Frustrating spins 1/2 on a supertetrahedron

All 10 sites have spin s = 1/2. H = Σ J Sᵢ·Sⱼ over 24 bonds:
J = 4 on 5–8, 5–9, 6–8, 6–10, 7–9, 7–10
J = 3 on 1–5, 1–6, 1–7, 2–8, 2–9, 3–8, 3–10, 4–9, 4–10
J = x on 2–5, 3–6, 4–7, 5–6, 5–7, 6–7, 8–9, 8–10, 9–10
As x rises from 0, bound the first point x* at which the ground state's total spin changes.

Bounds are rounded outwards (lower ones down, upper ones up), and the intercepts and slopes of the states' lines are rounded up. Percentages come from the printed bounds.

Write H = A + xB. For x ≤ 0, Lieb–Mattis applies to the sublattices {1,8,9,10} and {2…7}, of spins 4×1/2 = 2 and 6×1/2 = 3, so S = 1. Let E be the lowest energy with S = 1, and F that of the other 5 sectors. Certified diagonalization (<0.1 s) gives, at x = 0:
S | multiplets | energy ≥ | slope ⟨B⟩ ≤
0 | 42 | −16.193 | 1.505
1 | 90 | −18.695 | 1.981
2 | 75 | −14.776 | 1.966
3 | 35 | −8.180 | 1.934
4 | 9 | 1.391 | 2.194
The one sector left out has energy ≥ 12.749.

Split B into solvable pieces, with S(…) summing spins:
  0.5 S₅·S(2,6) ≥ −0.5×(1/2)×(1 + 1) = −0.5; likewise S₅·S(2,7), S₆·S(3,5), S₆·S(3,7), S₇·S(4,5) and S₇·S(4,6)
  0.5 S(8,9,10)² ≥ 0.5×(1/2)×(3/2) = 0.375
Pairs in several pieces get their full J: 2×0.5 = 1 on 2–5, 5–6 (and pairs equivalent by symmetry). Subtract the squares' s(s+1) terms, 1.5×0.75 = 1.125. So B ≥ −6×0.5 + 0.375 − 1.125 = −3.75. By Weyl, F ≥ −16.193 − 3.75x while E's state at x = 0 gives E ≤ −18.694 + 1.981x, so x* ≥ 2.501/5.731 ≥ 0.436.

E and F are concave, so they lie above their chords and below their states' lines ⟨A⟩ + x⟨B⟩. The spin holds while one of E's lines is under F's chords, and has changed once one of F's lines is under E's chords. A coarse scan first finds the spin changed at x = 3, so start there.
x = 3: E ≥ −14.102 with line −13.668 − 0.144x, and F ≥ −14.14 (S = 0) with line −12.946 − 0.397x.
  −18.694 + 1.981x minus F's chord is −2.501 at 0 and 1.389 at 3, so x* ≥ 3×2.501/3.89 ≥ 1.92.
  −12.946 − 0.397x minus E's chord is 5.749 at 0 and −0.035 at 3, so x* ≤ 3×5.749/5.784 ≤ 2.99.
x = 2.5: E ≥ −14.38 with line −17.082 + 1.082x, and F ≥ −14.013 (S = 0) with line −13.774 − 0.095x.
  [0, 2.5] is safe: at worst, at 2.5, −14.377 < −14.013.
  −17.082 + 1.082x minus F's chord is −0.364 at 2.5 and 0.304 at 3, so x* ≥ 2.5 + 0.5×0.364/0.668 ≥ 2.77.
  −12.946 − 0.397x minus E's chord is 0.4415 at 2.5 and −0.035 at 3, so x* ≤ 2.5 + 0.5×0.4415/0.4765 ≤ 2.97.
x = 2.9: E ≥ −14.104 with line −14.631 + 0.183x, and F ≥ −14.103 (S = 0) with line −13.106 − 0.343x.
  −14.631 + 0.183x minus F's chord is −0.1605 at 2.5 and 0.0027 at 2.9, so x* ≥ 2.5 + 0.4×0.1605/0.1632 ≥ 2.893.
  −13.106 − 0.343x minus E's chord is 0.0033 at 2.9 and −0.033 at 3, so x* ≤ 2.9 + 0.1×0.0033/0.0363 ≤ 2.910.
x = 2.895: E ≥ −14.1044 with line −14.6763 + 0.1976x, and F ≥ −14.1006 (S = 0) with line −13.1146 − 0.3405x.
  [2.5, 2.895] is safe: at worst, at 2.895, −14.104 < −14.101.
  [2.895, 2.9] is safe: at worst, at 2.9, −14.1032 < −14.1030.
  −14.6763 + 0.1976x minus F's chord is −0.00026 at 2.9 and 0.0565 at 3, so x* ≥ 2.9 + 0.1×0.00026/0.05676 ≥ 2.9004.
  −13.1146 − 0.3405x minus E's chord is 0.00195 at 2.9 and −0.0341 at 3, so x* ≤ 2.9 + 0.1×0.00195/0.03605 ≤ 2.9055.

So 2.9004 ≤ x* ≤ 2.9055. The width is 0.18% of the lower end, and Weyl's bound reached 15% of that end. To first order in x, S = 0 would cross at (−16.193 + 18.695)/(1.981 − 1.505) ≈ 5.26. Classical spins start to cant near 2.18. Further diagonalization finds a ground state with S = 0 at x = 2.92, 3, 4.5 and 6; S = 1 at x = 9, 15 and 30.